A quantum dot of 20 unit cubes in four layers

Layer 1:
· · · A ·
· · · · ·
· · · · ·
B · · · ·

Layer 2:
· · · C ·
· · · D ·
· E F G ·
H I J K ·

Layer 3:
· · · L M
· · · N ·
· · · O P
· · Q R ·

Layer 4:
· · · S ·
· · · T ·
· · · · ·
· · · · ·

Layers are stacked along z, with x to the right and y up the page. Bound the lowest eigenvalue λ of the continuum −∇² in the union of A to T, with ψ = 0 on its surface. Which shared faces matter most to the lower bound?

Bounds are rounded outwards (lower ones down, upper ones up). Gaps and losses come from the printed bounds.

Enlarging the dot lowers λ, so the enclosing 5×4×4 box gives λ ≥ π²(1/25 + 1/16 + 1/16) ≥ 1.628. The ball of the same volume 20, with a radius just under 1.6839, lies lower too (Faber–Krahn), so λ ≥ π²/1.6839² ≥ 3.480. Along a wall-to-wall chord of length ℓ, the kinetic energy is at least π²/ℓ² per unit probability. Summed over the axis-parallel chords through a point, 1/ℓ² is 1/16 + 1/16 + 1/4 = 3/8 in K and L; 1/16 + 1/9 + 1/4 = 61/144 in G; 1/16 + 1/4 + 1/4 = 9/16 in J, O and R; 1/16 + 1/16 + 1 = 9/8 in C; 1/16 + 1/9 + 1 = 169/144 in D and N; 1/16 + 1/4 + 1 = 21/16 in H, I and S; and no less in A, B, E, F, M, P, Q and T. So λ ≥ 3π²/8 ≥ 3.701.

A plane section, which costs at least its own lowest level (certified separately), can replace two of the chords. Each cube then pays for its section and for the chord normal to it.

normal | sections and their lower bounds | a cheapest cube | λ ≥
x | ACDGKLNORST 2.49; FJQ 9.58; BH, EI 12.33; M, P 19.73 | K: 2.49 + π²/16 | 3.10
y | BHIJKQR 4.69; ACLMS 8.03; EFGOP 8.51; DNT 10.96 | K: 4.69 + π²/16 | 5.30
z | CDEFGHIJK 3.41; LMNOPQR 7.63; ST 12.33; A, B 19.73 | C: 3.41 + π²/16 | 4.02

The inscribed 1×4×2 box CDGKLNOR gives λ ≤ 21π²/16 ≤ 12.96. A better trial state mixes the normalized ground states of four boxes, each extended by zero: u₁ on CDGKLNOR (1×4×2, level 12.96), u₂ on EFGIJK (3×2×1, level 13.44), u₃ on JKQR (2×1×2, level 14.81) and u₄ on OP (2×1×1, level 22.21). Where they overlap, (∫uᵢuⱼ, ∫∇uᵢ·∇uⱼ) is (0.129, 0.540) for u₁u₂; (0.144, 0.800) for u₁u₃; (0.208, 1.16) for u₁u₄; (0.291, 1.77) for u₂u₃. These are rounded to the safe side, and ψ = 10u₁ + 10u₂ + 7u₃ + u₄ has ∫ψ² ≥ 340.86 and ∫|∇ψ|² ≤ 3878.9, so λ ≤ 11.38.

Hersch's method gives each shared face its own number p, and adds p∫ψ² over that face to the energy on one side and −p∫ψ² on the other, which changes nothing in total. Each cube then separates into intervals with these Robin coefficients at their ends (∞ at walls), and λ is at least the lowest cube's level. The table gives each interval's two coefficients and its ground state, with rounded constants and coordinates measured within the cube, and adds up the exact levels, each rounded down.

cube | x ends: ground state | y | z | level ≥
A | (∞, ∞): sin(πx) | (∞, ∞): sin(πy) | (∞, −3.3): sinh(3.29z) | 9.86 + 9.86 − 10.83 = 8.89
B | (∞, ∞): sin(πx) | (∞, ∞): sin(πy) | (∞, −3.3): sinh(3.29z) | 9.86 + 9.86 − 10.83 = 8.89
C | (∞, ∞): sin(πx) | (−1.2, ∞): sinh(0.790(1−y)) | (3.3, −0.9): sinh(0.565z + 0.17) | 9.86 − 0.63 − 0.32 = 8.91
D | (∞, ∞): sin(πx) | (−1.9, 1.2): cosh(1.92(1−y) + 0.73) | (∞, 0.1): sin(1.63z) | 9.86 − 3.69 + 2.66 = 8.83
E | (∞, −1.5): sinh(1.29x) | (−0.8, ∞): sin(0.759(1−y)) | (∞, ∞): sin(πz) | −1.66 + 0.57 + 9.86 = 8.77
F | (1.5, −1.4): sinh(1.39x + 1.7) | (−0.7, ∞): sin(0.921(1−y)) | (∞, ∞): sin(πz) | −1.95 + 0.84 + 9.86 = 8.75
G | (1.4, ∞): sin(2.15(1−x)) | (0, 1.9): cos(1.06y) | (∞, 0.3): sin(1.74z) | 4.61 + 1.12 + 3.03 = 8.76
H | (∞, −2.7): sinh(2.67x) | (∞, ∞): sin(πy) | (3.3, ∞): sin(2.49(1−z)) | −7.16 + 9.86 + 6.22 = 8.92
I | (2.7, −2.2): sinh(2.19x + 1.1) | (∞, 0.8): sin(1.96y) | (∞, ∞): sin(πz) | −4.82 + 3.83 + 9.86 = 8.87
J | (2.2, −0.4): sin(0.753x + 0.33) | (∞, 0.7): sin(1.92y) | (∞, 1.3): sin(2.12z) | 0.56 + 3.68 + 4.49 = 8.73
K | (0.4, ∞): sin(1.79(1−x)) | (∞, 0): sin(πy/2) | (∞, 0.3): sin(1.74z) | 3.20 + 2.46 + 3.03 = 8.69
L | (∞, 3.3): sin(2.49x) | (−0.7, ∞): sin(0.921(1−y)) | (0.9, 1.1): cos(1.30z − 0.60) | 6.22 + 0.84 + 1.70 = 8.76
M | (−3.3, ∞): sinh(3.29(1−x)) | (∞, ∞): sin(πy) | (∞, ∞): sin(πz) | −10.83 + 9.86 + 9.86 = 8.89
N | (∞, ∞): sin(πx) | (−1.4, 0.7): cosh(1.45(1−y) + 0.52) | (−0.1, 2.3): sin(1.05(1−z) + 0.43) | 9.86 − 2.12 + 1.09 = 8.83
O | (∞, 3.3): sin(2.49x) | (−0.2, 1.4): sin(0.805(1−y) + 0.52) | (−0.3, ∞): sin(1.35(1−z)) | 6.22 + 0.64 + 1.82 = 8.68
P | (−3.3, ∞): sinh(3.29(1−x)) | (∞, ∞): sin(πy) | (∞, ∞): sin(πz) | −10.83 + 9.86 + 9.86 = 8.89
Q | (∞, −1): x | (∞, ∞): sin(πy) | (−1.3, ∞): sinh(0.978(1−z)) | 9.86 − 0.96 = 8.90
R | (1, ∞): sin(2.03(1−x)) | (∞, 0.2): sin(1.69y) | (−0.3, ∞): sin(1.35(1−z)) | 4.11 + 2.85 + 1.82 = 8.78
S | (∞, ∞): sin(πx) | (−1.2, ∞): sinh(0.790(1−y)) | (−1.1, ∞): sinh(0.553(1−z)) | 9.86 − 0.63 − 0.31 = 8.92
T | (∞, ∞): sin(πx) | (∞, 1.2): sin(2.09y) | (−2.3, ∞): sinh(2.25(1−z)) | 9.86 + 4.37 − 5.06 = 9.17

Hence λ ≥ 8.68, set by O, which beats the planes' 5.30. Subdividing tightens this. Each row below uses the optimal p on its grid for the lower bound, and Rayleigh–Ritz with piecewise triquadratic functions for the upper one. Graded parts grow as 1:3:5 from both ends.

parts per side | numbers p | functions | lower | upper | gap/upper | time
1 | 26 | 53 | 8.76 | 10.27 | 15% | 10 ms
2 equal | 344 | 795 | 9.19 | 10.04 | 8.5% | 50 ms
4 equal | 3296 | 8183 | 9.53 | 9.94 | 4.1% | 0.9 s
4 graded | 3296 | 8183 | 9.64 | 9.92 | 2.8% | 1.0 s
6 graded | 11736 | 29843 | 9.75 | 9.90 | 1.5% | 9.5 s

The undivided cubes give 8.766 with optimal p. Here one face at a time is held at p = 0, a plain Neumann cut, and the others are re-optimized.

face | size of its best p | λ ≥ | loss
O–P | 3.32 | 7.886 | 0.880
F–G | 1.39 | 8.276 | 0.490
J–Q | 1.28 | 8.462 | 0.304
D–G | 1.92 | 8.520 | 0.246
Q–R | 1.07 | 8.591 | 0.175
I–J | 2.24 | 8.596 | 0.170
N–O | 1.44 | 8.623 | 0.143
F–J | 0.71 | 8.634 | 0.132
G–O | 0.33 | 8.706 | 0.060
J–K | 0.40 | 8.718 | 0.048
N–T | 2.39 | 8.733 | 0.033
E–F | 1.48 | 8.739 | 0.027
K–R | 0.29 | 8.740 | 0.026
L–M | 3.32 | 8.744 | 0.022

No other face costs more than the last row.